# Completing a square for each off-diagonal term: 3 electrons in 3 orbitals of the radical [CH]=C=C with its C1–H4 bond stretched to 1.50 Å

The radical C₃H₃ (SMILES [CH]=C=C, with its heavy atoms numbered from the left), with its C1–H4 bond stretched from 1.05 to 1.50 Å. We keep 3 electrons in 3 localized ROHF/cc-pVDZ orbitals of the doublet, and freeze the other 18. Filled in the mean field: 1 = σ(C1–H4). Half filled: 2 = p(C1) − p(C3). Empty: 3 = σ*(C1–H4).

H = Σ h_pq E_pq + ½ Σ (pq|rs) (E_pq E_rs − δ_qr E_ps), where E_pq = a†_p↑ a_q↑ + a†_p↓ a_q↓. It is defined by these rounded integrals, in units of 10 millihartree, with h_pq = h_qp and (pq|rs) = (qp|rs) = (rs|pq). Any others are zero.
h11 = −139, h22 = −75, h33 = −91, h13 = −7
(11|11) = 58, (11|22) = 21, (11|33) = 56, (22|22) = 44, (22|33) = 20, (33|33) = 60
(12|12) = 1, (13|13) = 16
(11|13) = 3, (22|13) = 4, (33|13) = −2
(12|23) = 1

Proved bounds are rounded outwards, the gaps between them come from the printed numbers, and a number after “at most” is rounded up. Means, estimates and other approximate numbers below are rounded one at a time, so a list of them can miss its exact total in the last digit, and one that shows as zero may just be small. The bounds and gains that are used to compare choices come from unrounded coefficients, so a proof with rounded ones can differ from them. Choices that are combined are tuned again together, so their gains do not simply add.

The aim is to bound the lowest energy E with two up and one down electron from below, by using the Cauchy–Schwarz inequality to trade every term that moves electrons for terms that only count them.

## A trial state

H is small enough to diagonalize numerically, so we use the ground state and its energy to choose a short trial state, allowing up to nine configurations and 30 determinants in all. For an upper bound, mix these configurations, where |2↑0⟩ means a†_1↑ a†_1↓ a†_2↑ acting on the vacuum, and so on:
φ1 = |2↑0⟩
φ2 = |0↑2⟩
φ3 = |↑↑↓⟩ − 2|↑↓↑⟩ + |↓↑↑⟩
The determinant |2↑0⟩ has the energy −2·139 − 75 + 58 + 2·21 − 1 = −254. By the Slater–Condon rules, the lower triangle of ⟨φi|H + 254|φj⟩ is
φ1: 0
φ2: 16, 97
φ3: −3, 3, 183
Take ψ = 50 φ1 − 8 φ2 + φ3. Then ⟨ψ|H + 254|ψ⟩ = −6757 and ⟨ψ|ψ⟩ = 2570, so E ≤ −254 − 6757/2570 ≤ −256.62.

## The terms to pay for

Write a1 = a_1↑ and b1 = a_1↓, x1 = a1†a1 and y1 = b1†b1 for their occupations, x1′ = 1 − x1, and so on. Let D be the part of H that is diagonal in these occupations. Measured from −254, D has the values
|2↑0⟩ 0, |↑↓↑⟩ 30, |20↑⟩ 39, |↑↑↓⟩ 45, |↓↑↑⟩ 46, |↑20⟩ 50, |↑02⟩ 89, |02↑⟩ 97, |0↑2⟩ 97

The amplitude of a single hop can depend on the other occupations. Wherever the hop can act, we can rewrite it by using x + x′ = 1 and the fixed numbers of electrons: the x′ add up to 1 and the y add up to 1. We choose the form whose pieces will be cheapest, which usually means factors that are rarely 1 in ψ:
a3†a1: −7 + 3 y1 + 3 x2 + 4 y2 − 2 y3 becomes −y1 − 6 y3
b3†b1: −7 + 3 x1 + 4 x2 + 3 y2 − 2 x3 becomes −5 x1′ − 6 x2′

The rest of H is then Σ t (X + X†), with these terms.

| term | X | t | 2t ⟨X⟩ in ψ |
| --- | --- | --- | --- |
| 1 | a1†b2†b1a2 | 1 | 0.00 |
| 2 | a1†b3†b2a2 | 1 | 0.00 |
| 3 | a3†b1†b2a2 | 1 | 0.00 |
| 4 | a1†b3†b1a3 | 16 | −0.01 |
| 5 | a2†b2†b1a1 | 1 | 0.00 |
| 6 | a2†b3†b2a1 | 1 | −0.01 |
| 7 | a3†b2†b1a2 | 1 | −0.08 |
| 8 | a3†b3†b1a1 | 16 | −4.98 |
| 9 | y1a3†a1 | −1 | −0.04 |
| 10 | y3a3†a1 | −6 | −0.04 |
| 11 | x1′b3†b1 | −5 | 0.03 |
| 12 | x2′b3†b1 | −6 | 0.00 |

## Choosing how to factor each term

If X = ±A†B, and α and β are positive with αβ ≥ t², then
α A†A + β B†B + t (X + X†) = (αA ± tB)†(αA ± tB)/α + (β − t²/α) B†B ≥ 0.
So the term can be traded for −α A†A − β B†B, which is diagonal. In a state where these two have the means p and q, the best ratio is α/β = q/p, and the trade costs 2|t| √(pq). We want the factoring with the smallest pq, among those with at most two fermion operators in each factor. To estimate p and q, use ψ, adding 0.001 to the probability of every determinant, without normalizing again, so that none is free.

Term 4, a1†b3†b1a3:
(b3a1)†(b1a3): ⟨x1y3⟩ ≈ 0.0024 and ⟨x3y1⟩ ≈ 0.0024, which costs about 0.08
−(b1†a1)†(b3†a3): ⟨x1y1′⟩ ≈ 0.006 and ⟨x3y3′⟩ ≈ 0.006, which costs about 0.19
(a3†a1)†(b3†b1): ⟨x1x3′⟩ ≈ 0.9762 and ⟨y1y3′⟩ ≈ 0.9762, which costs about 31.24
(b1†b3)†(a1†a3): ⟨y1′y3⟩ ≈ 0.0283 and ⟨x1′x3⟩ ≈ 0.0283, which costs about 0.91
−(a3†b3)†(a1†b1): ⟨x3′y3⟩ ≈ 0.0014 and ⟨x1′y1⟩ ≈ 0.0014, which costs about 0.04
(a3†b1†)†(a1†b3†): ⟨x3′y1′⟩ ≈ 0.0024 and ⟨x1′y3′⟩ ≈ 0.0024, which costs about 0.08
Take −(a3†b3)†(a1†b1).

Term 7, a3†b2†b1a2:
(b2a3)†(b1a2): ⟨x3y2⟩ ≈ 0.004 and ⟨x2y1⟩ ≈ 0.975, which costs about 0.12
−(b1†a3)†(b2†a2): ⟨x3y1′⟩ ≈ 0.030 and ⟨x2y2′⟩ ≈ 1.002, which costs about 0.35
(a2†a3)†(b2†b1): ⟨x2′x3⟩ ≈ 0.0046 and ⟨y1y2′⟩ ≈ 0.9762, which costs about 0.13
(b1†b2)†(a3†a2): ⟨y1′y2⟩ ≈ 0.0046 and ⟨x2x3′⟩ ≈ 0.9762, which costs about 0.13
−(a2†b2)†(a3†b1): ⟨x2′y2⟩ ≈ 0.0026 and ⟨x3′y1⟩ ≈ 0.9738, which costs about 0.10
(a2†b1†)†(a3†b2†): ⟨x2′y1′⟩ ≈ 0.004 and ⟨x3′y2′⟩ ≈ 0.975, which costs about 0.12
Take −(a2†b2)†(a3†b1).

Term 8, a3†b3†b1a1:
(b3a3)†(b1a1): ⟨x3y3⟩ ≈ 0.0269 and ⟨x1y1⟩ ≈ 0.9748, which costs about 5.18
−(b1†a3)†(b3†a1): ⟨x3y1′⟩ ≈ 0.03046 and ⟨x1y3′⟩ ≈ 0.97832, which costs about 5.52
(a1†a3)†(b3†b1): ⟨x1′x3⟩ ≈ 0.0283 and ⟨y1y3′⟩ ≈ 0.9762, which costs about 5.32
(b1†b3)†(a3†a1): ⟨y1′y3⟩ ≈ 0.0283 and ⟨x1x3′⟩ ≈ 0.9762, which costs about 5.32
−(a1†b3)†(a3†b1): ⟨x1′y3⟩ ≈ 0.0259 and ⟨x3′y1⟩ ≈ 0.9738, which costs about 5.08
(a1†b1†)†(a3†b3†): ⟨x1′y1′⟩ ≈ 0.0269 and ⟨x3′y3′⟩ ≈ 0.9748, which costs about 5.18
Take −(a1†b3)†(a3†b1).

Term 10, y3a3†a1:
(b3a3)†(b3a1): ⟨x3y3⟩ ≈ 0.0269 and ⟨x1y3⟩ ≈ 0.0024, which costs about 0.10
−(a1†b3)†(a3†b3): ⟨x1′y3⟩ ≈ 0.0259 and ⟨x3′y3⟩ ≈ 0.0014, which costs about 0.07
(y3)†(a3†a1): ⟨y3⟩ ≈ 0.0283 and ⟨x1x3′⟩ ≈ 0.9762, which costs about 1.99
(a1†a3)†(y3): ⟨x1′x3⟩ ≈ 0.028 and ⟨y3⟩ ≈ 0.028, which costs about 0.34
Take −(a1†b3)†(a3†b3).

Term 12, x2′b3†b1:
(a2†b3)†(a2†b1): ⟨x2′y3⟩ ≈ 0.001 and ⟨x2′y1⟩ ≈ 0.001, which costs about 0.01
−(a2†b1†)†(a2†b3†): ⟨x2′y1′⟩ ≈ 0.0036 and ⟨x2′y3′⟩ ≈ 0.0036, which costs about 0.04
(x2′)†(b3†b1): ⟨x2′⟩ ≈ 0.0046 and ⟨y1y3′⟩ ≈ 0.9762, which costs about 0.80
(b1†b3)†(x2′): ⟨y1′y3⟩ ≈ 0.028 and ⟨x2′⟩ ≈ 0.005, which costs about 0.14
Take (a2†b3)†(a2†b1).

## Balancing the squares

Factor the other terms by the same rule. The bound will be the lowest value of what is left of D, so no determinant may be lowered too far. Each proof is tuned with a small margin for rounding and a slight preference for small α and β, which can lower its bound a little. With the ratios that suit ψ, |↓↑↑⟩ would be left at about −19.4. Shifting the ratios numerically, to make the lowest value as high as possible, gives these.

| term | t | X | α A†A | β B†B | slack in ψ |
| --- | --- | --- | --- | --- | --- |
| 1 | 1 | −(a2†b2)†(a1†b1) | 1.3 x2′y2 | 0.77 x1′y1 | 0.00 |
| 2 | 1 | −(a2†b3)†(a1†b2) | x2′y3 | x1′y2 | 0.00 |
| 3 | 1 | −(a2†b1)†(a3†b2) | x2′y1 | x3′y2 | 0.00 |
| 4 | 16 | −(a3†b3)†(a1†b1) | 21.4 x3′y3 | 11.97 x1′y1 | 0.00 |
| 5 | 1 | −(a1†b2)†(a2†b1) | x1′y2 | x2′y1 | 0.00 |
| 6 | 1 | −(a1†b3)†(a2†b2) | 0.23 x1′y3 | 4.4 x2′y2 | 0.00 |
| 7 | 1 | −(a2†b2)†(a3†b1) | 26 x2′y2 | 0.04 x3′y1 | 0.00 |
| 8 | 16 | −(a1†b3)†(a3†b1) | 96.3 x1′y3 | 2.66 x3′y1 | 0.01 |
| 9 | −1 | −(a1†b1)†(a3†b1) | 19 x1′y1 | 0.06 x3′y1 | 0.03 |
| 10 | −6 | −(a1†b3)†(a3†b3) | 1.38 x1′y3 | 26.1 x3′y3 | 0.01 |
| 11 | −5 | (a1†b3)†(a1†b1) | 1.54 x1′y3 | 16.3 x1′y1 | 0.08 |
| 12 | −6 | (a2†b3)†(a2†b1) | 6 x2′y3 | 6 x2′y1 | 0.00 |

What is left of D is
|2↑0⟩ −2.76, |↑↓↑⟩ −1.7, |20↑⟩ 31, |↑↑↓⟩ −2.5, |↓↑↑⟩ −2.04, |↑20⟩ 49, |↑02⟩ 82, |02↑⟩ 95, |0↑2⟩ −2.45
Its lowest value gives E ≥ −254 − 2.76 = −256.76. That is at most 0.14 below the upper bound. The slacks in the table account for 0.13, and determinants that are left above the lowest for 0.01.

## Looking for better squares

No ratios can do much better with these squares, because they can't rule out a mixture of determinants with about these probabilities, in which the terms lower the energy by as much as the squares allow:
|2↑0⟩ 0.968, |↑↓↑⟩ 0.0013, |↑↑↓⟩ 0.0014, |↓↑↑⟩ 0.0025, |0↑2⟩ 0.027
These are rounded, and any under 0.000001 are left out, so they may not add up to exactly 1.

A new square can help only if it rules that mixture out.
- Another factoring can help only if its pq is smaller for the mixture.
- Putting 1 = a†a + aa† between A† and B, for any spin orbital, gives factors with one more fermion operator, which lower fewer determinants.
- A square of two products lets its term lower the energy, whatever its sign in ψ. If the term doesn't really lower the energy, add a third product that cancels the other two on ψ. Its cross terms change other terms' coefficients.

For each term, we scan all the other factorings, and all the ways to insert 1 just once in its present factoring, to find which cost least for the mixture. We also scan the terms' factors for a third product that cancels well. The candidates are the most promising few of each kind, judged by their costs and by the terms' signs in ψ.

With the best unrounded ratios, the squares so far give about −256.74. Here are the candidates that the scan picks, with costs from the unrounded probabilities, and each with the rise from that when all the ratios are balanced again (computed, not proved).
1. Square a2†b2 − a1†b1 − 0.38 a1†b3 for term 1. That term's full cost for the mixture is 0.00, and it contributes 0.00 in ψ. Rise: 0.00.
2. Factor some of term 2 as (b3a1)†(b2a2). Its cost for the mixture goes from 0.00 to 0.00. Rise: 0.00.
3. Factor some of term 3 as (b1a3)†(b2a2). Its cost for the mixture goes from 0.00 to 0.00. Rise: 0.00.
4. Square a1†b3 − a2†b2 − 0.12 a3†b1 for term 6. That term's full cost for the mixture is 0.01, and it contributes −0.01 in ψ. Rise: 0.00.
5. Square a1†b3 − a1†b1 − 0.18 a3†b1 for term 11. That term's full cost for the mixture is 0.08, and it contributes 0.03 in ψ. Rise: 0.10.
We add them in turn, largest rise first, and keep up to four that each gain more than 0.03 plus 6% of the gap to the upper bound, both alone and on top of those already kept. If together they close less than 15% of that gap, we keep none.
Take candidate 5, for a bound of about −256.64.

We scan again, and try four candidates, but none raises the bound by as much as 0.01 (computed, not proved).

## The improved proof

With |A|² = A†A, subtract
5.6|a1†b3 − a1†b1 − 0.18 a3†b1|², which takes 5.6 x1′y3 + 5.6 x1′y1 + 0.18144 x3′y1 from D
That leaves t = 14.992 for term 8, t = 0.008 for term 9 and t = 0.6 for term 11.

| term | t | X | α A†A | β B†B | slack in ψ |
| --- | --- | --- | --- | --- | --- |
| 1 | 1 | −(a2†b2)†(a1†b1) | 0.36 x2′y2 | 2.8 x1′y1 | 0.00 |
| 2 | 1 | −(a2†b3)†(a1†b2) | x2′y3 | x1′y2 | 0.00 |
| 3 | 1 | −(a2†b1)†(a3†b2) | x2′y1 | x3′y2 | 0.00 |
| 4 | 16 | −(a3†b3)†(a1†b1) | 8.13 x3′y3 | 31.5 x1′y1 | 0.00 |
| 5 | 1 | −(a1†b2)†(a2†b1) | x1′y2 | x2′y1 | 0.00 |
| 6 | 1 | −(a1†b3)†(a2†b2) | 0.23 x1′y3 | 4.4 x2′y2 | 0.00 |
| 7 | 1 | −(a2†b2)†(a3†b1) | 27 x2′y2 | 0.04 x3′y1 | 0.00 |
| 8 | 14.992 | −(a1†b3)†(a3†b1) | 92.5 x1′y3 | 2.43 x3′y1 | 0.00 |
| 9 | 0.008 | −(a1†b1)†(a3†b1) | 0.64 x1′y1 | 0.01 x3′y1 | 0.01 |
| 10 | −6 | −(a1†b3)†(a3†b3) | 0.92 x1′y3 | 39.4 x3′y3 | 0.00 |
| 11 | 0.6 | (a1†b3)†(a1†b1) | 0.05 x1′y3 | 7.7 x1′y1 | 0.00 |
| 12 | −6 | (a2†b3)†(a2†b1) | 6 x2′y3 | 6 x2′y1 | 0.00 |

What is left of D is
|2↑0⟩ −2.66144, |↑↓↑⟩ −1.76, |20↑⟩ 31, |↑↑↓⟩ −2.53, |↓↑↑⟩ −2.24, |↑20⟩ 49, |↑02⟩ 82, |02↑⟩ 95, |0↑2⟩ −2.3
Its lowest value gives E ≥ −254 − 2.66144 = −256.66144. That is at most 0.05 below the upper bound. The slacks in the table account for 0.01, the squares of three products for 0.00, and determinants that are left above the lowest for 0.01. Rounding accounts for the remaining 0.03.

## Result

So, rounding outwards, −256.67 ≤ E ≤ −256.62 is proved for this Hamiltonian. The window is 0.05 wide (about 0.50 millihartree), against the 2.62 by which the upper bound lies below the lowest determinant. Diagonalizing in floating point gives E ≈ −256.64, which isn't part of the proof.

# The same method for 3 electrons in 3 orbitals of the radical [CH]=C=C with its C1–H4 bond stretched to 2.25 Å

The radical C₃H₃ (SMILES [CH]=C=C, with its heavy atoms numbered from the left), with its C1–H4 bond stretched from 1.05 to 2.25 Å. We keep 3 electrons in 3 localized ROHF/cc-pVDZ orbitals of the doublet, and freeze the other 18. Filled in the mean field: 1 = σ(C1–H4). Half filled: 2 = p(C1) − p(C3). Empty: 3 = σ*(C1–H4).

H = Σ h_pq E_pq + ½ Σ (pq|rs) (E_pq E_rs − δ_qr E_ps), where E_pq = a†_p↑ a_q↑ + a†_p↓ a_q↓. It is defined by these rounded integrals, in units of 10 millihartree, with h_pq = h_qp and (pq|rs) = (qp|rs) = (rs|pq). Any others are zero.
h11 = −113, h22 = −72, h33 = −93, h13 = −10
(11|11) = 47, (11|22) = 19, (11|33) = 46, (22|22) = 44, (22|33) = 18, (33|33) = 52
(12|12) = 1, (13|13) = 17
(11|13) = 5, (22|13) = 5, (33|13) = −3
(12|23) = 1

The aim is to bound the lowest energy E with two up and one down electron from below, by using the Cauchy–Schwarz inequality to trade every term that moves electrons for terms that only count them.

## A trial state

H is small enough to diagonalize numerically, so we use the ground state and its energy to choose a short trial state, allowing up to nine configurations and 30 determinants in all. For an upper bound, mix these configurations, where |2↑0⟩ means a†_1↑ a†_1↓ a†_2↑ acting on the vacuum, and so on:
φ1 = |2↑0⟩
φ2 = |0↑2⟩
φ3 = |↑↑↓⟩ − |↑↓↑⟩
The determinant |2↑0⟩ has the energy −2·113 − 72 + 47 + 2·19 − 1 = −214. By the Slater–Condon rules, the lower triangle of ⟨φi|H + 214|φj⟩ is
φ1: 0
φ2: 17, 44
φ3: −1, 10, 20
Take ψ = 50 φ1 − 18 φ2 + 7 φ3. Then ⟨ψ|H + 214|ψ⟩ = −18584 and ⟨ψ|ψ⟩ = 2922, so E ≤ −214 − 18584/2922 ≤ −220.36.

## The terms to pay for

Measured from −214, D has the values
|2↑0⟩ 0, |↑↓↑⟩ 2, |20↑⟩ 17, |↑↑↓⟩ 18, |↓↑↑⟩ 19, |↑20⟩ 38, |↑02⟩ 42, |0↑2⟩ 44, |02↑⟩ 57

The amplitude of a single hop can depend on the other occupations. Wherever the hop can act, we can rewrite it by using x + x′ = 1 and the fixed numbers of electrons: the x′ add up to 1 and the y add up to 1. We choose the form whose pieces will be cheapest, which usually means factors that are rarely 1 in ψ:
a3†a1: −10 + 5 y1 + 4 x2 + 5 y2 − 3 y3 becomes −y1 − y2 − 9 y3
b3†b1: −10 + 5 x1 + 5 x2 + 4 y2 − 3 x3 becomes −8 x1′ − 8 x2′

The rest of H is then Σ t (X + X†), with these terms.

| term | X | t | 2t ⟨X⟩ in ψ |
| --- | --- | --- | --- |
| 1 | a1†b2†b1a2 | 1 | 0.00 |
| 2 | a1†b3†b2a2 | 1 | 0.00 |
| 3 | a3†b1†b2a2 | 1 | 0.00 |
| 4 | a1†b3†b1a3 | 17 | 0.00 |
| 5 | a2†b2†b1a1 | 1 | 0.00 |
| 6 | a2†b3†b2a1 | 1 | −0.09 |
| 7 | a3†b2†b1a2 | 1 | −0.24 |
| 8 | a3†b3†b1a1 | 17 | −10.47 |
| 9 | y1a3†a1 | −1 | 0.00 |
| 10 | y2a3†a1 | −1 | 0.00 |
| 11 | y3a3†a1 | −9 | −0.78 |
| 12 | x1′b3†b1 | −8 | 0.00 |
| 13 | x2′b3†b1 | −8 | 0.00 |

## Choosing how to factor each term

Term 7, a3†b2†b1a2:
(b2a3)†(b1a2): ⟨x3y2⟩ ≈ 0.0188 and ⟨x2y1⟩ ≈ 0.8576, which costs about 0.25
−(b1†a3)†(b2†a2): ⟨x3y1′⟩ ≈ 0.132 and ⟨x2y2′⟩ ≈ 0.987, which costs about 0.72
(a2†a3)†(b2†b1): ⟨x2′x3⟩ ≈ 0.020 and ⟨y1y2′⟩ ≈ 0.859, which costs about 0.26
(b1†b2)†(a3†a2): ⟨y1′y2⟩ ≈ 0.020 and ⟨x2x3′⟩ ≈ 0.875, which costs about 0.26
−(a2†b2)†(a3†b1): ⟨x2′y2⟩ ≈ 0.018 and ⟨x3′y1⟩ ≈ 0.857, which costs about 0.25
(a2†b1†)†(a3†b2†): ⟨x2′y1′⟩ ≈ 0.019 and ⟨x3′y2′⟩ ≈ 0.874, which costs about 0.26
Take −(a2†b2)†(a3†b1).

Term 8, a3†b3†b1a1:
(b3a3)†(b1a1): ⟨x3y3⟩ ≈ 0.1129 and ⟨x1y1⟩ ≈ 0.8576, which costs about 10.58
−(b1†a3)†(b3†a1): ⟨x3y1′⟩ ≈ 0.1317 and ⟨x1y3′⟩ ≈ 0.8763, which costs about 11.55
(a1†a3)†(b3†b1): ⟨x1′x3⟩ ≈ 0.1139 and ⟨y1y3′⟩ ≈ 0.8586, which costs about 10.63
(b1†b3)†(a3†a1): ⟨y1′y3⟩ ≈ 0.1307 and ⟨x1x3′⟩ ≈ 0.8753, which costs about 11.50
−(a1†b3)†(a3†b1): ⟨x1′y3⟩ ≈ 0.112 and ⟨x3′y1⟩ ≈ 0.857, which costs about 10.53
(a1†b1†)†(a3†b3†): ⟨x1′y1′⟩ ≈ 0.1129 and ⟨x3′y3′⟩ ≈ 0.8576, which costs about 10.58
Take −(a1†b3)†(a3†b1).

Term 11, y3a3†a1:
(b3a3)†(b3a1): ⟨x3y3⟩ ≈ 0.113 and ⟨x1y3⟩ ≈ 0.019, which costs about 0.83
−(a1†b3)†(a3†b3): ⟨x1′y3⟩ ≈ 0.1119 and ⟨x3′y3⟩ ≈ 0.0178, which costs about 0.80
(y3)†(a3†a1): ⟨y3⟩ ≈ 0.131 and ⟨x1x3′⟩ ≈ 0.875, which costs about 6.09
(a1†a3)†(y3): ⟨x1′x3⟩ ≈ 0.114 and ⟨y3⟩ ≈ 0.131, which costs about 2.20
Take −(a1†b3)†(a3†b3).

Term 13, x2′b3†b1:
(a2†b3)†(a2†b1): ⟨x2′y3⟩ ≈ 0.001 and ⟨x2′y1⟩ ≈ 0.001, which costs about 0.02
−(a2†b1†)†(a2†b3†): ⟨x2′y1′⟩ ≈ 0.019 and ⟨x2′y3′⟩ ≈ 0.019, which costs about 0.30
(x2′)†(b3†b1): ⟨x2′⟩ ≈ 0.01977 and ⟨y1y3′⟩ ≈ 0.85858, which costs about 2.08
(b1†b3)†(x2′): ⟨y1′y3⟩ ≈ 0.1307 and ⟨x2′⟩ ≈ 0.0198, which costs about 0.81
Take (a2†b3)†(a2†b1).

## Balancing the squares

Factor the other terms by the same rule. With the ratios that suit ψ, |↓↑↑⟩ would be left at about −170.8. Shifting the ratios numerically, to make the lowest value as high as possible, gives these.

| term | t | X | α A†A | β B†B | slack in ψ |
| --- | --- | --- | --- | --- | --- |
| 1 | 1 | −(a2†b2)†(a1†b1) | 2.5 x2′y2 | 0.4 x1′y1 | 0.04 |
| 2 | 1 | −(a2†b3)†(a1†b2) | x2′y3 | x1′y2 | 0.00 |
| 3 | 1 | −(a2†b1)†(a3†b2) | x2′y1 | x3′y2 | 0.00 |
| 4 | 17 | −(a3†b3)†(a1†b1) | 17.2 x3′y3 | 16.81 x1′y1 | 0.29 |
| 5 | 1 | −(a1†b2)†(a2†b1) | x1′y2 | x2′y1 | 0.00 |
| 6 | 1 | −(a1†b3)†(a2†b2) | 0.39 x1′y3 | 2.6 x2′y2 | 0.00 |
| 7 | 1 | −(a2†b2)†(a3†b1) | 5.5 x2′y2 | 0.19 x3′y1 | 0.02 |
| 8 | 17 | −(a1†b3)†(a3†b1) | 35.8 x1′y3 | 8.08 x3′y1 | 0.41 |
| 9 | −1 | −(a1†b1)†(a3†b1) | 2.1 x1′y1 | 0.48 x3′y1 | 0.41 |
| 10 | −1 | −(a1†b2)†(a3†b2) | x1′y2 | x3′y2 | 0.00 |
| 11 | −9 | −(a1†b3)†(a3†b3) | 8.6 x1′y3 | 9.42 x3′y3 | 0.34 |
| 12 | −8 | (a1†b3)†(a1†b1) | 7.74 x1′y3 | 8.27 x1′y1 | 0.86 |
| 13 | −8 | (a2†b3)†(a2†b1) | 8 x2′y3 | 8 x2′y1 | 0.00 |

What is left of D is
|2↑0⟩ −8.75, |↑↓↑⟩ −8.6, |20↑⟩ 7, |↑↑↓⟩ −8.62, |↓↑↑⟩ −8.58, |↑20⟩ 36, |↑02⟩ 33, |0↑2⟩ −8.53, |02↑⟩ 54
Its lowest value gives E ≥ −214 − 8.75 = −222.75. That is at most 2.39 below the upper bound. The slacks in the table account for 2.37, and determinants that are left above the lowest for 0.03. Rounding accounts for the remaining −0.01.

## Looking for better squares

No ratios can do much better with these squares, because they can't rule out a mixture of determinants with about these probabilities, in which the terms lower the energy by as much as the squares allow:
|2↑0⟩ 0.600, |↑↓↑⟩ 0.020, |↑↑↓⟩ 0.122, |↓↑↑⟩ 0.125, |0↑2⟩ 0.134
These are rounded, and any under 0.000001 are left out, so they may not add up to exactly 1.

With the best unrounded ratios, the squares so far give about −222.67. Here are the candidates that the scan picks, with costs from the unrounded probabilities, and each with the rise from that when all the ratios are balanced again (computed, not proved).
1. Factor some of term 2 as (b3a1)†(b2a2). Its cost for the mixture goes from 0.00 to 0.00. Rise: 0.00.
2. Factor some of term 3 as (b1a3)†(b2a2). Its cost for the mixture goes from 0.00 to 0.00. Rise: 0.00.
3. Square a3†b3 − a1†b1 + 0.39 a1†b3 for term 4. That term's full cost for the mixture is 4.19, and it contributes 0.00 in ψ. Rise: 2.03.
4. Square a1†b1 + a3†b1 − 2.8 a1†b3 for term 9. That term's full cost for the mixture is 0.55, and it contributes 0.00 in ψ. Rise: 1.03.
5. Square a1†b3 − a1†b1 − 2.6 a2†b2 for term 12. That term's full cost for the mixture is 2.07, and it contributes 0.00 in ψ. Rise: 0.00.
Take candidates 3 and 4, for a bound of about −220.40.

We scan again, and try five candidates, but none raises the bound by as much as 0.01 (computed, not proved).

## The improved proof

With |A|² = A†A, subtract
13.3|a3†b3 − a1†b1 + 0.39 a1†b3|², which takes 13.3 x3′y3 + 13.3 x1′y1 + 2.02293 x1′y3 from D
|a1†b1 + a3†b1 − 2.8 a1†b3|², which takes x1′y1 + x3′y1 + 7.84 x1′y3 from D
That leaves t = 3.7 for term 4, t = 14.2 for term 8, t = 0 for term 9, t = −3.813 for term 11 and t = −0.013 for term 12.

| term | t | X | α A†A | β B†B | slack in ψ |
| --- | --- | --- | --- | --- | --- |
| 1 | 1 | −(a2†b2)†(a1†b1) | 0.4 x2′y2 | 2.5 x1′y1 | 0.01 |
| 2 | 1 | −(a2†b3)†(a1†b2) | x2′y3 | x1′y2 | 0.00 |
| 3 | 1 | −(a2†b1)†(a3†b2) | x2′y1 | x3′y2 | 0.00 |
| 4 | 3.7 | −(a3†b3)†(a1†b1) | 1.64 x3′y3 | 8.39 x1′y1 | 0.03 |
| 5 | 1 | −(a1†b2)†(a2†b1) | x1′y2 | x2′y1 | 0.00 |
| 6 | 1 | −(a1†b3)†(a2†b2) | 0.48 x1′y3 | 2.1 x2′y2 | 0.00 |
| 7 | 1 | −(a2†b2)†(a3†b1) | 5.8 x2′y2 | 0.18 x3′y1 | 0.01 |
| 8 | 14.2 | −(a1†b3)†(a3†b1) | 38.4 x1′y3 | 5.26 x3′y1 | 0.01 |
| 10 | −1 | −(a1†b2)†(a3†b2) | x1′y2 | x3′y2 | 0.00 |
| 11 | −3.813 | −(a1†b3)†(a3†b3) | 1.55 x1′y3 | 9.43 x3′y3 | 0.00 |
| 12 | −0.013 | (a1†b3)†(a1†b1) | 0.01 x1′y3 | 0.07 x1′y1 | 0.00 |
| 13 | −8 | (a2†b3)†(a2†b1) | 8 x2′y3 | 8 x2′y1 | 0.00 |

What is left of D is
|2↑0⟩ −6.44, |↑↓↑⟩ −6.3, |20↑⟩ 7, |↑↑↓⟩ −6.37, |↓↑↑⟩ −6.26, |↑20⟩ 36, |↑02⟩ 33, |0↑2⟩ −6.30293, |02↑⟩ 54
Its lowest value gives E ≥ −214 − 6.44 = −220.44. That is at most 0.08 below the upper bound. The slacks in the table account for 0.06, the squares of three products for 0.00, and determinants that are left above the lowest for 0.02.

## Result

So −220.44 ≤ E ≤ −220.36 is proved for this Hamiltonian. The window is 0.08 wide (about 0.80 millihartree), against the 6.36 by which the upper bound lies below the lowest determinant. Diagonalizing in floating point gives E ≈ −220.37, which isn't part of the proof.